The equation of state of the site-dependent Hubbard model on the square lattice of plaquettes

Spin-½ electrons move on an infinite two-dimensional lattice with sites A, B, C and D in each cell. Each cell's bonds, with the far end's cell offset in brackets, are of two types:
  α (in plaquettes): A–B, A–C, B–D, C–D, with t = 1
  β (between plaquettes): B–A(1,0), D–C(1,0), C–A(0,1), D–B(0,1), with t = 0.7
Each site has four bonds.

  H = −Σ_bonds t T_ij + Σ_sites U d_i,

with T_ij = Σ_σ (c†_iσ c_jσ + h.c.), n_i = n_i↑ + n_i↓ and d_i = n_i↑ n_i↓. Here U = 0 on A and D; U = 12 on B and C. Let e(n) be the ground-state energy per site at n electrons per site. What do bounds on it prove about the chemical potential, the charge gap at n = 5/4 and phase separation?

Bounds are rounded outwards (lower ones down, upper ones up), and the lines' intercepts down; a tiny safety margin can shift even round values. Percentages come from the printed numbers.

Lower bounds come from Anderson's argument. In a symmetry-averaged state equivalent terms have equal means, so one cell of H − μ Σ n_i has the same mean as any cluster operator h with the same total coefficient for each type of term. That mean is at least the lowest level of h over all particle numbers. The equivalent sites are A ~ D and B ~ C. The coefficients are optimized on the sites B00 D00 A10 C10, and then on A00 B00 C00 D00 A01 B01 C01 D01, there with T_ij and S_i·S_j allowed on further pairs (S_i the spin at i), in 6 s a point. Sites are named by position, so B10 is site B of cell (1,0). Upper bounds are from mean-field states or strips in matrix-product states of bond dimension up to 64. The gap between the two is given relative to the energy that the upper bound gains over uncorrelated sites, filled at random so as to minimize just the on-site terms.

At n = 5/4, with sites numbered from 1 as listed, the coefficients on four sites, at μ = 1.6, round to
  h = −4(T_12 + T_34)/2 − 2.8(T_13 + T_24)/2 + 24(d_1 + d_4)/2 − 3.2(n_2 + n_3)/2 − 3.2(n_1 + n_4)/2.
With 0, 1, 2, … electrons the lowest levels are about 0.00, −5.00, −9.42, −11.23, −13.016, −13.016, −10.65, −0.10, 11.20. The proved minimum gives e ≥ [−13.0159 + 1.6 × 5]/4 ≥ −1.254.

The table's other lower bounds, including all those on 8 sites, come from separate certificates that are not shown. Unless stated otherwise, what follows uses the better lower bound in each row. Each certificate holds at every density, as a line of slope μ below e(n).
n | lower bound, 4 sites | lower bound, 8 sites | upper bound | uncorrelated sites | gap | the better bound's line
1/4 | −0.851 | −0.817 | −0.630 | 0 | 30% | −0.085 − 2.929n
1/2 | −1.555 | −1.228 | −0.975 | 0 | 26% | −0.667 − 1.123n
3/4 | −1.608 | −1.388 | −1.047 | 0 | 33% | −1.233 − 0.207n
1 | −1.654 | −1.384 | −1.067 | 0 | 30% | −1.875 + 0.491n
5/4 | −1.254 | −1.004 | −0.775 | 0 | 30% | −3.857 + 2.282n
3/2 | −0.263 | −0.168 | −0.123 | 0 | 37% | −12.729 + 8.374n
7/4 | 2.775 | 2.815 | 2.885 | 3.000 | 61% | −19.113 + 12.53n
Exactly, e(0) = 0 and e(2) = 6.

Since e is convex, its slopes on either side of n lie between those of any chords to a lower and a higher density. The best chords give:
  n = 1/4: μ ≥ (−0.817 − 0)/0.25 ≥ −3.27 and μ ≤ (−0.975 + 0.817)/0.25 ≤ −0.63
  n = 1/2: μ ≥ (−1.228 + 0.630)/0.25 ≥ −2.40 and μ ≤ (−1.067 + 1.228)/0.5 ≤ 0.33
  n = 3/4: μ ≥ (−1.388 + 0.630)/0.5 ≥ −1.52 and μ ≤ (−0.775 + 1.388)/0.5 ≤ 1.23
  n = 1: μ ≥ (−1.384 + 0.975)/0.5 ≥ −0.82 and μ ≤ (−0.775 + 1.384)/0.25 ≤ 2.44
  n = 5/4: μ ≥ (−1.004 + 1.067)/0.25 ≥ 0.25 and μ ≤ (−0.123 + 1.004)/0.25 ≤ 3.53
  n = 3/2: μ ≥ (−0.168 + 0.775)/0.25 ≥ 2.42 and μ ≤ (2.885 + 0.168)/0.25 ≤ 12.22
  n = 7/4: μ ≥ (2.815 + 0.123)/0.25 ≥ 11.75 and μ ≤ (6 − 2.815)/0.25 ≤ 12.74
The charge gap at n = 5/4, the jump of the slope, is at most 3.53 − 0.25 = 3.28. Chords cannot show that it is positive.

If two densities coexist, e is linear between them. That rules out these pairs, and any that enclose them:
  0 and 1/2: mixed with weights 1/2 and 1/2, they have energy at least −0.614, but e(1/4) ≤ −0.630;
  1/4 and 5/4: mixed with weights 1/2 and 1/2, they have energy at least −0.911, but e(3/4) ≤ −1.047;
  3/4 and 3/2: mixed with weights 1/3 and 2/3, they have energy at least −0.575, but e(5/4) ≤ −0.775;
  5/4 and 7/4: mixed with weights 1/2 and 1/2, they have energy at least 0.905, but e(3/2) ≤ −0.123;
  3/2 and 2: mixed with weights 1/2 and 1/2, they have energy at least 2.916, but e(7/4) ≤ 2.885.

At a given μ the density minimizes e − μn. A line a + sn and a trial value Φ of e − μn then require a + (s − μ)n ≤ Φ.
  At μ = 0 the state with n = 1 reaches −1.067, so n ≥ (−1.067 + 0.667)/(−1.123) ≥ 0.35 and n ≤ (−1.067 + 3.857)/2.282 ≤ 1.23.
  At μ = 3.5 the state with n = 3/2 reaches −5.373, so n ≥ (−5.373 + 3.857)/(2.282 − 3.5) ≥ 1.24 and n ≤ (−5.373 + 12.729)/(8.374 − 3.5) ≤ 1.51.
  At μ = 6.5 the state with n = 3/2 reaches −9.873, so n ≥ (−9.873 + 3.857)/(2.282 − 6.5) ≥ 1.42 and n ≤ (−9.873 + 12.729)/(8.374 − 6.5) ≤ 1.53.
  At μ = 9.5 the state with n = 3/2 reaches −14.373, so n ≥ (−14.373 + 12.729)/(8.374 − 9.5) ≥ 1.46 and n ≤ (−14.373 + 19.113)/(12.53 − 9.5) ≤ 1.57.